Temple's bound for LiH₅⁷⁺ as a piece of the triangular lattice

Nuclei 1–6, of charges 3, 1, 1, 1, 1, 1, are fixed in the xy plane at (0,1), (1,0), (1,2), (2,1), (4,1) and (6,1), with x in units of 0.25 and y in units of 0.25√3. An electron in ℝ³, at distances r₁, …, r₆ from them, has H = −½Δ − 3/r₁ − 1/r₂ − … − 1/r₆ in atomic units. We enclose its ground energy E from a trial function's mean ⟨H⟩ and variance σ².

Bounds are rounded outwards (lower ones down, upper ones up), and gaps come from the printed numbers. Each basis's ⟨H⟩ and Eckart's numerator are rounded up, and ρ and Eckart's denominator down.

The point group C₂v makes the sites within {2,3} equivalent. The distances, which the sums use unrounded, are
site | to 1 | to 2 | to 3 | to 4 | to 5 | to 6 | others' charge/distance, summed | ⟨H⟩ in its 1s orbital
1 | 0 | 0.5 | 0.5 | 0.5 | 1 | 1.5 | 7.67 | −11.4
2 | 0.5 | 0 | 0.866 | 0.5 | 0.866 | 1.32 | 11.1 | −6.26
4 | 0.5 | 0.5 | 0.5 | 0 | 0.5 | 1 | 13.0 | −6.61
5 | 1 | 0.866 | 0.866 | 0.5 | 0 | 0.5 | 9.31 | −6.03
6 | 1.5 | 1.32 | 1.32 | 1 | 0.5 | 0 | 6.51 | −5.14

The ground state has no node, so the group leaves it unchanged, and all trial functions below are invariant too. If ρ is at most the next level of that symmetry, then ⟨(H−E)(H−ρ)⟩ ≥ 0, so E ≥ ⟨H⟩ − σ²/(ρ − ⟨H⟩) once ⟨H⟩ < ρ. Birman–Schwinger with N Sturmian shells on each of the 6 sites and a bounded tail certifies these floors under the first three such levels:
N | lowest | second | third | time
2 | −13.3 | −8.20 | −6.07 | 20 ms
4 | −12.4 | −7.50 | −4.87 | 20 ms
6 | −12.3 | −7.41 | −4.80 | 50 ms
8 | −12.2 | −7.38 | −4.79 | 0.1 s
12 | −12.2 | −7.37 | −4.78 | 1.4 s
13 | −12.17 | −7.363 | −4.777 | 3.1 s
So take ρ = −7.37.

As a first trial function u, add up
2e^(−1.5r₁²) + 10e^(−12r₁²);
−e^(−1.5rᵢ²) + 2e^(−12rᵢ²) for i = 2,3;
6e^(−1.5r₄²) + 3e^(−12r₄²);
−3e^(−1.5r₅²) + e^(−12r₅²);
e^(−1.5r₆²).
With T = −½Δ and V = T − H, normalized u has ⟨T⟩ = 4.94, ⟨V⟩ = 16.79, ‖Tu‖² = 76.0, 2⟨Tu,Vu⟩ = 262.3 and ⟨V²⟩ = 356.0. So ⟨H⟩ is in [−11.85, −11.84] and σ² = ‖Hu‖² − ⟨H⟩² ≈ 76.0 − 262.3 + 356.0 − 140.4, from unrounded integrals, is at most 29.4, which gives E ≥ −11.85 − 29.4/4.47 ≥ −18.5.

Now give each site Gaussians with exponents 0.3×2.5ʲ, j = 0–31 for s, 1–10 for p, 1–6 for d and 2–4 for f, and keep their combinations of that symmetry; the interval integrals take 12 s. Temple uses the Ritz vector, and Lehmann's bound is Temple's maximized over the basis, which grows in j or in angular momentum, whichever gives the smaller σ². The split is the percentage of σ² within 0.03 of a site, from 0.03 to 0.3, and beyond 0.3 (uncertified).
basis | size | ⟨H⟩ | σ² ≤ | split | Temple | Lehmann | its gap/(−E)
s, j≤3 | 20 | −11.81 | 27.2 | 35/54/11 | −18.0 | −14.4 | 21%
s, j≤6 | 35 | −12.119 | 15.7 | 80/18/2 | −15.43 | −13.12 | 8.2%
s, j≤10 | 55 | −12.127 | 3.80 | 72/20/8 | −12.93 | −12.55 | 3.5%
s, j≤15 | 80 | −12.127 | 1.38 | 24/54/22 | −12.42 | −12.37 | 2.0%
sp, j≤15 | 140 | −12.1615 | 0.317 | 93/5/2 | −12.228 | −12.200 | 0.32%
sp, j≤20 | 165 | −12.16158 | 0.0511 | 60/29/11 | −12.1723 | −12.1712 | 0.079%
sp, j≤25 | 190 | −12.16158 | 0.0252 | 17/60/23 | −12.1669 | −12.1662 | 0.038%
spd, j≤25 | 256 | −12.161818 | 0.00386 | 80/14/6 | −12.16263 | −12.16258 | 0.0063%
spd, j≤31 | 286 | −12.161818 | 0.00104 | 25/51/24 | −12.16204 | −12.16201 | 0.0016%
spdf, j≤31 | 322 | −12.161821 | 0.000625 | 35/43/22 | −12.16196 | −12.16195 | 0.0011%
In the last row Temple's bound is 0.000625/4.79 ≈ 0.00013 under ⟨H⟩, and beats the Sturmian floor −12.17.

Raising the top exponent from 279397 to 2.7×10⁷ divides σ² by 6.2 and lifts Temple's bound by 0.056, while the unrounded ⟨H⟩ moves by 4×10⁻⁸. A missing cusp costs variance in proportion to (charge × ψ)² at the site. The best ψ has |ψ| = 3.0 at {1}, |ψ| = 1.0 at {2,3}, |ψ| = 1.3 at {4}, |ψ| = 0.36 at {5} and |ψ| = 0.068 at {6}, which, counting every site, predicts shares of 95%, 2%, 2%, <1% and <1%; within 0.03 of the sites, the row sp, j≤15 has 95%, 2%, 2%, <1% and <1%. In the row s, j≤6, Lehmann's vector cuts Temple's error, measured from −12.161821, 3.4-fold although only 36% of it is the wanted state; 63% is the last row's second Ritz state, at −7.36.

Leaving out some of the 322 functions moves the two unrounded bounds as follows:
left out | ⟨H⟩ rises by | Lehmann falls by
j>10 | 3.7×10⁻⁵ | 0.16
exponents up to 0.75 | 7.0×10⁻⁵ | 0.00019
p | 0.00055 | 0.014
d | 0.00018 | 0.0031
f | 2.5×10⁻⁶ | 6.0×10⁻⁵
those on {1} | 0.16 | 0.13
those on {2,3} | 0.0071 | 0.22
those on {4} | 0.0052 | 0.033
those on {5} | 0.00035 | 0.0010
those on {6} | 1.4×10⁻⁵ | 0.00011

With ρ = −8.2 from N = 2, Temple's last gap would be 0.00016 in place of 0.00013. Lehmann's method with two levels under ρ = −4.78 gives E ≥ −12.16190. Its floor for the second level of this symmetry, with the second Ritz value, puts that level in [−7.356952, −7.356858], which is [4.80486, 4.80505] above E. By Eckart's inequality, at most (⟨H⟩ − E)/(ρ − E) ≤ 7.9×10⁻⁵/4.79 ≤ 1.7×10⁻⁵ of the last Ritz vector's squared norm lies outside the true state. Altogether −12.1619 ≤ E ≤ −12.161821.